The Neumann gap of a decomino

· · A B C
· · D E ·
F G H I ·
J · · · ·

With ∂ψ/∂n = 0 on the boundary of these 10 unit squares, the continuum −∇² has λ₁ = 0. Bound λ₂. Where does the comparison with a graph lose?

Bounds are rounded outwards (lower ones down, upper ones up). Widths come from the printed bounds.

Let m be the mean of ψ on a square. Over adjacent pairs, Σ(m − m′)² ≤ ∫|∇ψ|², and the variance within the squares is at most ∫|∇ψ|²/π². Adding the variances between and within them gives 1/λ₂ ≤ 1/a + 1/π², where a is the gap of the squares' graph Laplacian.

Dropping BE and EI leaves a tree. Join every pair of squares by its path. By Cauchy–Schwarz, 10/a is at most the largest total length of the paths through one link.

link | smaller side | sizes | each side's summed distances to it | total length
DH | ABCDE | 5, 5 | 7, 7 | 5×5 + 5×7 + 5×7 = 95
AD | ABC | 3, 7 | 3, 13 | 3×7 + 7×3 + 3×13 = 81
GH | FGJ | 3, 7 | 3, 13 | 3×7 + 7×3 + 3×13 = 81
AB | BC | 2, 8 | 1, 20 | 2×8 + 8×1 + 2×20 = 64
FG | FJ | 2, 8 | 1, 20 | 2×8 + 8×1 + 2×20 = 64
BC | C | 1, 9 | 0, 28 | 9 + 28 = 37
FJ | J | 1, 9 | 0, 28 | 9 + 28 = 37
DE | E | 1, 9 | 0, 18 | 9 + 18 = 27
HI | I | 1, 9 | 0, 18 | 9 + 18 = 27

So a ≥ 2/19 and λ₂ ≥ 0.104. The full Laplacian has the diagonal (2, 3, 1, 3, 3, 2, 2, 3, 2, 1). With 0.198 taken off it, the pivots are 1.80, 2.25, 0.357, 1.94, 0.555, 1.80, 1.25, 0.327, −18.3, 0.00017. Only I's is negative, so a > 0.198 and λ₂ ≥ 0.194. From above, try a bilinear ψ with these corner values:

  ·   ·  −9 −10 −12 −13
  ·   ·  −7  −8 −10 −13
 18  14   2  −4  −6   ·
 20  16   5  −2  −5   ·
 20  21   ·   ·   ·   ·

Summed from A to J, ∫|∇ψ|² = (30 + 48 + 34 + 352 + 120 + 120 + 832 + 292 + 52 + 76)/6 = 326, ∫ψ² = (2616 + 3624 + 5200 + 820 + 1824 + 10464 + 3496 + 148 + 676 + 13372)/36 = 3520/3 and ∫ψ = −1/4. Without its mean, ψ gives λ₂ ≤ 0.278. On triangles of diameter h, Crouzeix–Raviart elements with Liu's correction, and conforming linear ones, give these lower and upper bounds:

h | edges | lower | upper | width/upper | time
1 | 69 | 0.219 | 0.278 | 21% | 10 ms
1/2 | 258 | 0.233 | 0.256 | 9.0% | 20 ms
1/4 | 996 | 0.2394 | 0.2480 | 3.5% | 40 ms
1/8 | 3912 | 0.2418 | 0.2452 | 1.4% | 0.2 s (also bounding λ₃ to λ₆)

Test each step on an accurate normalized trial state, of energy 0.2435 (uncertified). Its Σ(m − m′)² is 0.1966, which is 81% of that energy. Its means carry 98.2% of the norm, and their Rayleigh quotient on the graph is 0.200, against a ≈ 0.198. The largest jumps in m are 0.27 at GH, 0.22 at FG, 0.14 at DH and 0.12 at HI.